A ±J spin glass on the kagome lattice, repeating every 18 sites

The infinite kagome lattice consists of the integer points (x, y) with x and y not both even, with metric R² = x² + xy + y². Spins σ = ±1 have H = −Σ J σσ′, with bonds on the pairs at R² = 1. The couplings have periods (6,0) and (0,4). A cell's sites are a (1,0), b (3,0), c (5,0), d (0,1), e (1,1), f (2,1), g (3,1), h (4,1), i (5,1), j (1,2), k (3,2), l (5,2), m (0,3), n (1,3), o (2,3), p (3,3), q (4,3), r (5,3). Two letters name a bond, which may cross into the next cell. Unless listed, J = 1.

Sample 1: J = −1 on bf, bg, cr, dl, lr, mr.
Sample 2: J = −1 on ae, bq, il, pq.
Sample 3: J = −1 on ad, bq, di, hi.
Sample 4: J = −1 on ad, bf, bg, bp, bq, ci, di, fg, jm, jn, lq, pq.

Bound each sample's ground-state energy per cell, E₀, over all configurations of the infinite lattice.

Per cell, E = −S + 2W, where S is the sum of the strengths |J|, and W is that sum over the broken (positive) terms. A loop with a negative product of J is frustrated: it must break a bond. If such loops are weighted so that those through each term add to at most its strength, their total weight is at most W. Those tried here repeat no letter, and loops must close in the infinite lattice.

Sample 1 has S = 36. Its shortest candidates have 3 terms (dil, lqr), and the best weights give W ≥ 2. Breaking di, lq in every cell would pay for these, but gives aefbpo no break. Allowing up to 6, 7, 8, 9 terms (4, 18, 58, 118 candidates) gives 3, 16/5, 7/2, 4.
The certificate puts weight 1 on dil, lqr, adefgbpko, aejfbqpon. So E₀ ≥ −36 + 2·4 = −28.
Setting σ = +1 only on r breaks bf, bg, dl, qr, so W = 4 and E₀ = −28. The shortest loops proved 50% of W. A ground state can break terms with spare strength only at zero density, and here these are ch, ci, cm, cr, gh, gk, hi, hk, jm, jn, mn, mr.

Sample 2 has S = 36. Its shortest candidates have 3 terms (ade, dil), and the best weights give W ≥ 2. Breaking ad, di in every cell would pay for these, but gives aefbpo no break. Allowing up to 6, 7, 8 terms (4, 20, 66 candidates) gives 3, 37/10, 4.
The certificate puts weight 1/2 on ade, aefbpo, adlicmn, dejmrli, dihkpql, bfgkhcrq, bghcmrqp, bghicrlq. So E₀ ≥ −36 + 2·4 = −28.
Setting σ = +1 on the whole cell breaks ae, bq, il, pq, so W = 4 and E₀ = −28. The shortest loops proved 50% of W. Strength is spare on an, ao, ef, ej, fg, fj, gk, jm, jn, ko, kp, mn, no, op.

Sample 3 has S = 36. Its shortest candidates have 3 terms (ade, bpq, chi, dil), and the best weights give W ≥ 4.
The certificate puts weight 1 on ade, bpq, chi, dil. So E₀ ≥ −36 + 2·4 = −28.
Setting σ = +1 on the whole cell breaks ad, bq, di, hi, so W = 4 and E₀ = −28. Strength is spare on an, ao, bf, bg, cm, cr, ef, ej, fg, fj, gh, gk, hk, jm, jn, ko, kp, lq, lr, mn, mr, no, op, qr.

Sample 4 has S = 36. Its shortest candidates have 3 terms (ade, bfg, bpq, chi, dil, lqr), and the best weights give W ≥ 6.
The certificate puts weight 1 on ade, bfg, bpq, chi, dil, lqr. So E₀ ≥ −36 + 2·6 = −24.
Setting σ = −1 only on b, d, e, f, j breaks ae, bf, ci, dl, lq, pq, so W = 6 and E₀ = −24. Strength is spare on an, ao, cm, cr, ef, ej, fj, gh, gk, hk, jm, jn, ko, kp, mn, mr, no, op.

All this took 0.3 s, with the cell's loops already listed.